The magnetization curve of the spin-(½, 3/2) Heisenberg cross-coupled ladder

Each cell n ∈ ℤ has spins aₙ and bₙ of lengths ½ and 3/2 (ħ = 1), and

H = H₀ − h Sᶻ_total, with H₀ = Σₙ [aₙ·aₙ₊₁ + bₙ·bₙ₊₁ + 0.5 aₙ·bₙ + 0.75 (aₙ·bₙ₊₁ + bₙ·aₙ₊₁)].

Bound M, the ground state's Sᶻ per cell, for h ≥ 0.

Bounds on energies, M and h are rounded outwards (lower ones down, upper ones up). Widths come from the printed bounds.

Let e(h) be the ground-state energy per cell. At h = 4.8, the translates of

K = a₂·a₃ + 0.4 b₁·b₂ + 0.6 b₂·b₃ + 0.5 a₃·b₃ + 0.75 a₂·b₃ + 0.4 b₁·a₂ + 0.35 b₂·a₃ − 3.4 aᶻ₂ − 1.4 aᶻ₃ − 0.9 bᶻ₁ − 2.3 bᶻ₂ − 1.6 bᶻ₃

add up to H. The lowest sectors of K begin at −6.754 for total Sᶻ = 3/2 (38 states), −6.9481 for 5/2 (25), −6.939 for 7/2 (13) and −6.528 for 9/2 (5). So e(4.8) ≥ −6.949.

Below, L ≤ e comes in the same way from clusters of up to eight spins, with optimized weights. These are separate certificates, which are not printed, and L(4.8) = −6.798 improves on the bound from K. A matrix-product state with ⟨H₀⟩ ≤ ε and magnetization m (both rounded safely) gives e ≤ U = ε − hm, rounded up. Reversing all spins shows that M ≥ 0 for h > 0. A ground state at h is a trial state at h′, so (h′ − h)M ≤ U(h) − L(h′), and the best h′ on each side gives the last column. A cluster certificate proves M = 2 for h > 7.323.

h | ε | m | U | L | proved M
0 | −3.9473 | 0 | −3.9473 | −4.167 | within ±0.28
0.6 | −3.9115 | 0.1075 | −3.976 | −4.173 | 0 to 0.39
1.2 | −3.7828 | 0.2497 | −4.0824 | −4.273 | 0 to 0.54
1.8 | −3.5539 | 0.4021 | −4.2776 | −4.44 | 0.08 to 0.69
2.4 | −3.2226 | 0.5597 | −4.5658 | −4.726 | 0.24 to 0.83
3 | −2.7877 | 0.7207 | −4.9498 | −5.096 | 0.42 to 0.99
3.6 | −2.2494 | 0.8838 | −5.431 | −5.554 | 0.58 to 1.14
4.2 | −1.6082 | 1.0482 | −6.0106 | −6.136 | 0.76 to 1.29
4.8 | −0.8648 | 1.2134 | −6.6891 | −6.798 | 0.94 to 1.44
5.4 | −0.0191 | 1.3792 | −7.4667 | −7.55 | 1.11 to 1.60
6 | 0.9335 | 1.5464 | −8.3449 | −8.43 | 1.32 to 1.73
6.6 | 2.0035 | 1.7162 | −9.3234 | −9.381 | 1.48 to 1.85
7.2 | 3.3217 | 1.9068 | −10.4072 | −10.431 | 1.71 to 1.99
7.8 | 4 | 2 | −11.6 | −11.6 | 2

The trial magnetization rises at every step of this grid until it saturates.

At h = 3.6, the rows 2.4 and 4.8 give (−4.726 + 5.431)/1.2 ≤ M ≤ (−5.431 + 6.798)/1.2. That interval depends on the cluster (a run of sites in the order a₁, b₁, a₂, …) as follows. The row b₁…b₃ beats the −6.949 of K on the same cluster, because K has simple weights in place of the optimal ones.

best of up to three clusters of each length, by the sum of both L | L(2.4) | L(4.8) | M(3.6) | width, as a part of saturation | time
a₁…b₂ | −5.386 | −7.181 | 0.03 to 1.46 | 72% | 0.06 s
b₁…b₃ | −4.976 | −6.913 | 0.37 to 1.24 | 44% | 0.2 s
a₁…b₃ | −4.832 | −6.861 | 0.49 to 1.20 | 36% | 0.5 s
b₁…b₄ | −4.751 | −6.82 | 0.56 to 1.16 | 30% | 2 s
first table (up to 8 spins) | −4.726 | −6.798 | 0.58 to 1.14 | 28% | 3 s

The rounded table can't prove an exactly flat plateau, but it limits how wide one can be. A state of magnetization M has ⟨H₀⟩ ≥ L + hM for every row of the first table. To be a ground state it must lie at or below every trial energy, which is possible only between the fields listed here for chosen values of M.

M | ⟨H₀⟩ ≥ | lowest h | highest h
0 | −4.167 | 0 | (−3.5539 + 4.167)/0.4021 ≤ 1.53
1 | −1.936 | (−1.936 + 2.7877)/(1 − 0.7207) ≥ 3.04 | (−0.8648 + 1.936)/(1.2134 − 1) ≤ 5.02